Seven quantum particles joined as a network of 10 bonds: bounds from springs

Seven distinguishable particles of mass 1 move in the two-dimensional continuum at zero total momentum. They are bonded along 12, 13, 14, 15, 23, 24, 26, 34, 36, 67, and H = Σpᵢ²/2mᵢ + Σ_bonds v(r), with ħ = 1. Bound the ground-state energy E for v = −1/r and v = r³.

Bounds are rounded outwards (lower ones down, upper ones up), and the constants in their formulas in the safe direction. Percentages come from the printed numbers.

If the kinetic energy is at least Σap², with each p conjugate to its bond, then E is at least the sum of the lowest levels e(a) of ap² + v. The naive split divides each particle's 1/2m equally among its bonds. Any springs kr²/2 on the bonds give a split that wastes nothing: if their ground state has ⟨r²⟩ = D on a bond, then a = kD²/2 and p = Σₗ⟨rₗ·r⟩pₗ/⟨r²⟩ (optimized Hall–Post). In the tables D, a and e are rounded down in turn, and sums count each bond of a row. For k = 1 the normal modes' z = ω² solve (z − 5)(z⁵ − 15z⁴ + 81z³ − 189z² + 180z − 56) = 0, and are 0.615, 1.15, 3.11, 4.62, 5, 5.50, so Σω = ΣD ≈ 10.35.
bonds | naive a | D | a
12, 13 | 1/8 + 1/8 = 1/4 | 0.936400 | 0.438422
14 | 1/8 + 1/6 = 7/24 | 0.975490 | 0.475790
15 | 1/8 + 1/2 = 5/8 | 1.304559 | 0.850937
23 | 1/8 + 1/8 = 1/4 | 0.894427 | 0.399999
24, 34 | 1/8 + 1/6 = 7/24 | 0.962960 | 0.463645
26, 36 | 1/8 + 1/6 = 7/24 | 1.027425 | 0.527801
67 | 1/6 + 1/2 = 2/3 | 1.324265 | 0.876838

For v = −1/r, scaling gives e(a) = −1/a. The best springs obey k ∝ 1/D^(3/2), solved by iteration (0.06 s) and rounded.
bond | naive e | e at k = 1 | tuned k | D | a | e
12 (×2) | −4.000 | −2.281 | 0.91 | 1.0097 | 0.4638 | −2.157
14 | −3.429 | −2.102 | 0.84 | 1.0623 | 0.4739 | −2.111
15 | −1.600 | −1.176 | 0.21 | 2.6945 | 0.7623 | −1.312
23 | −4.000 | −2.501 | 1 | 0.9470 | 0.4484 | −2.231
24 (×2) | −3.429 | −2.157 | 0.89 | 1.0259 | 0.4683 | −2.136
26 (×2) | −3.429 | −1.895 | 0.66 | 1.2492 | 0.5149 | −1.943
67 | −1.500 | −1.141 | 0.18 | 2.9718 | 0.7948 | −1.259
Summing over bonds gives E ≥ −32.245 (naive), −19.586 (k = 1) and −19.385 (tuned k). Parabolas α + 1.38 kr²/2 that touch v lie above it, so envelope theory gives Σα + Σω ≤ −14.538 + 8.254 × √1.38, and E ≤ −4.841. A Gaussian with variances sD has ⟨H⟩ ≤ 2.0633/s − 11.206/√s, so E ≤ −15.215 at s = 0.136. Write it as exp(−ρ²/4s). Any function of this hyperradius ρ sees at most −0.68777∇² − 36.332/ρ in 12 dimensions, the operator that reproduces those terms, so E ≤ −15.861.
Thus −19.385 ≤ E ≤ −15.861. Relative to the best upper bound, the three splits fall short by 103%, 23% and 22%, and the envelope misses by 69%. Tuning the springs closes 5% of the gap left at k = 1.

For v = r³, scaling gives e(a) ≥ 2.18746 a^(3/5). The best springs obey k ∝ √D, solved by iteration (0.07 s) and rounded.
bond | naive e | e at k = 1 | tuned k | D | a | e
12 (×2) | 0.952 | 1.33375 | 0.87 | 1.000350 | 0.435304 | 1.32805
14 | 1.044 | 1.40084 | 0.88 | 1.039304 | 0.475267 | 1.39991
15 | 1.649 | 1.98553 | 0.99 | 1.317045 | 0.858630 | 1.99629
23 | 0.952 | 1.26233 | 0.85 | 0.958926 | 0.390804 | 1.24484
24 (×2) | 1.044 | 1.37927 | 0.88 | 1.028020 | 0.465003 | 1.38169
26 (×2) | 1.044 | 1.49080 | 0.9 | 1.084969 | 0.529720 | 1.49405
67 | 1.715 | 2.02158 | 1 | 1.328920 | 0.883014 | 2.03011
Summing over bonds gives E ≥ 11.440 (naive), 15.07792 (k = 1) and 15.07873 (tuned k). Parabolas α + 2.7 kr²/2 that touch v lie below it, so envelope theory gives Σα + Σω ≥ −2.699 + 9.865 × √2.7, and E ≥ 13.510. A Gaussian with variances sD has ⟨H⟩ ≤ 2.4664/s + 42.819 s^(3/2), so E ≤ 15.142 at s = 0.271. Functions of its hyperradius see at most −0.82214∇² + 0.97083 ρ³ in 12 dimensions, so E ≤ 15.124.
Thus 15.07873 ≤ E ≤ 15.124. Relative to the best upper bound, the three splits fall short by 24%, 0.30% and 0.30%, and the envelope misses by 11%. Tuning the springs closes 2% of the gap left at k = 1.